Concavity between exact solutions for a sextic potential in two dimensions

(a) A particle in two dimensions has H = −∇² + V with V = 4r⁶ + 2r⁴ − 39r²/4 (ħ²/2m = 1). E₀ is its lowest energy. Enclose E₀ using nearby potentials whose lowest states are known in closed form.
(b) As in (a), with V = 4r⁶ + 4r⁴ − 9r².
(c) As in (a), with V = 4r⁶ + 12r⁴ − r².

Bounds, including those on roots, are rounded outwards (lower ones down, upper ones up). Gaps and percentages come from the rounded numbers as printed.

(a) The ground state has no node, so work among radial states. Here ∇²ψ = ψ″ + ψ′/r, with weight r.

Let λ be the coefficient of r² in V, here −39/4. The lowest level E(λ) is a minimum of linear functions, so it is concave. With φ = e^(−r⁴/2 − r²/4),
  Hφ = [(λ + 31/4)r² + 1]φ
  H(r²φ) = [(λ + 63/4)r⁴ + 3r² − 4]φ
  H(r⁴φ) = [(λ + 95/4)r⁶ + 5r⁴ − 16r²]φ
At λ = −8N − 31/4, H keeps polynomials of degree N in r², times φ. The N + 1 eigenfunctions so found have at most N nodes, so they are the lowest.

N = 0, λ = −31/4: E = 1.

N = 1, λ = −63/4: the matrix [[1, −4], [−8, 3]] has the characteristic polynomial E² − 4E − 29, with lowest root 2 − √33, between −3.7446 and −3.7445.

N = 2, λ = −95/4: the matrix [[1, −4, 0], [−16, 3, −16], [0, −8, 5]] has the characteristic polynomial E³ − 9E² − 169E + 433, with lowest root between −10.6613 and −10.6612.

The chord from N = 0 to 1 lies under the curve, so E₀ ≥ (3/4)(1) + (1/4)(−3.7446) ≥ −0.1862. The chord from N = 2 to 1, continued, lies over it: E₀ ≤ (7/4)(−3.7445) − (3/4)(−10.6613) ≤ 1.4431.

A trial state does better. Take ψ = (1 + 3r²)φ with φ = e^(−2r²), so that ψ′/φ = 2r − 12r³. Averaging over the normalized φ², ⟨rⁿ⁺²⟩/⟨rⁿ⟩ = (n + 2)/8, so ⟨r²⟩ = 1/4, ⟨r⁴⟩ = 1/8, ⟨r⁶⟩ = 3/32, ⟨r⁸⟩ = 3/32 and ⟨r¹⁰⟩ = 15/128. Then
  norm = ⟨9r⁴ + 6r² + 1⟩ = 9/8 + 3/2 + 1 = 29/8
  kinetic = ⟨144r⁶ − 48r⁴ + 4r²⟩ = 27/2 − 6 + 1 = 17/2
  potential = ⟨36r¹⁰ + 42r⁸ − 287r⁶/4 − 113r⁴/2 − 39r²/4⟩ = 135/32 + 63/16 − 861/128 − 113/16 − 39/16 = −1033/128
and E₀ ≤ (17/2 − 1033/128)/(29/8) = 55/464 < 0.1186.

So −0.1862 ≤ E₀ ≤ 0.1186, a gap of 6.8% of the zero-point energy (4.49). Numerically (uncertified) E₀ ≈ −0.01365. On the same scale the lower bound misses it by 3.8%, and the upper bounds 1.4431 and 0.1186 by 32% and 2.9%.

(b) Let λ be the coefficient of r² in V, here −9. With φ = e^(−r⁴/2 − r²/2),
  Hφ = [(λ + 7)r² + 2]φ
  H(r²φ) = [(λ + 15)r⁴ + 6r² − 4]φ
  H(r⁴φ) = [(λ + 23)r⁶ + 10r⁴ − 16r²]φ
At λ = −8N − 7, H keeps polynomials of degree N in r², times φ.

N = 0, λ = −7: E = 2.

N = 1, λ = −15: the matrix [[2, −4], [−8, 6]] has the characteristic polynomial (E + 2)(E − 10), with lowest root −2.

N = 2, λ = −23: the matrix [[2, −4, 0], [−16, 6, −16], [0, −8, 10]] has the characteristic polynomial E³ − 18E² − 100E + 776, with lowest root between −7.7623 and −7.7622.

The chord from N = 0 to 1 lies under the curve, so E₀ ≥ (3/4)(2) + (1/4)(−2) ≥ 1. The chord from N = 2 to 1, continued, lies over it: E₀ ≤ (7/4)(−2) − (3/4)(−7.7623) ≤ 2.3218.

A trial state does better. Take ψ = (1 + 2r²)φ with φ = e^(−2r²), so that ψ′/φ = −8r³. Averaging over the normalized φ², ⟨rⁿ⁺²⟩/⟨rⁿ⟩ = (n + 2)/8, so ⟨r²⟩ = 1/4, ⟨r⁴⟩ = 1/8, ⟨r⁶⟩ = 3/32, ⟨r⁸⟩ = 3/32 and ⟨r¹⁰⟩ = 15/128. Then
  norm = ⟨4r⁴ + 4r² + 1⟩ = 1/2 + 1 + 1 = 5/2
  kinetic = ⟨64r⁶⟩ = 6
  potential = ⟨16r¹⁰ + 32r⁸ − 16r⁶ − 32r⁴ − 9r²⟩ = 15/8 + 3 − 3/2 − 4 − 9/4 = −23/8
and E₀ ≤ (6 − 23/8)/(5/2) = 5/4 = 1.25.

So 1.0000 ≤ E₀ ≤ 1.2500, a gap of 5.9% of the zero-point energy (4.23). Numerically (uncertified) E₀ ≈ 1.13076. On the same scale the lower bound misses it by 3.1%, and the upper bounds 2.3218 and 1.2500 by 28% and 2.8%.

(c) Let λ be the coefficient of r² in V, here −1. With φ = e^(−r⁴/2 − 3r²/2),
  Hφ = [(λ − 1)r² + 6]φ
  H(r²φ) = [(λ + 7)r⁴ + 18r² − 4]φ
  H(r⁴φ) = [(λ + 15)r⁶ + 30r⁴ − 16r²]φ
At λ = 1 − 8N, H keeps polynomials of degree N in r², times φ.

N = 0, λ = 1: E = 6.

N = 1, λ = −7: the matrix [[6, −4], [−8, 18]] has the characteristic polynomial E² − 24E + 76, with lowest root 12 − 2√17, between 3.7537 and 3.7538.

N = 2, λ = −15: the matrix [[6, −4, 0], [−16, 18, −16], [0, −8, 30]] has the characteristic polynomial E³ − 54E² + 636E − 552, with lowest root between 0.9419 and 0.942.

The chord from N = 0 to 1 lies under the curve, so E₀ ≥ (3/4)(6) + (1/4)(3.7537) ≥ 5.4384. The chord from N = 2 to 1, continued, lies over it: E₀ ≤ (7/4)(3.7538) − (3/4)(0.9419) ≤ 5.8628.

A trial state does better. Take ψ = (1 + 2r²)φ with φ = e^(−3r²), so that ψ′/φ = −12r³ − 2r. Averaging over the normalized φ², ⟨rⁿ⁺²⟩/⟨rⁿ⟩ = (n + 2)/12, so ⟨r²⟩ = 1/6, ⟨r⁴⟩ = 1/18, ⟨r⁶⟩ = 1/36, ⟨r⁸⟩ = 1/54 and ⟨r¹⁰⟩ = 5/324. Then
  norm = ⟨4r⁴ + 4r² + 1⟩ = 2/9 + 2/3 + 1 = 17/9
  kinetic = ⟨144r⁶ + 48r⁴ + 4r²⟩ = 4 + 8/3 + 2/3 = 22/3
  potential = ⟨16r¹⁰ + 64r⁸ + 48r⁶ + 8r⁴ − r²⟩ = 20/81 + 32/27 + 4/3 + 4/9 − 1/6 = 493/162
and E₀ ≤ (22/3 + 493/162)/(17/9) = 1681/306 < 5.4935.

So 5.4384 ≤ E₀ ≤ 5.4935, a gap of 1.0% of the zero-point energy (5.50). Numerically (uncertified) E₀ ≈ 5.47935. On the same scale the lower bound misses it by 0.74%, and the upper bounds 5.8628 and 5.4935 by 7.0% and 0.26%.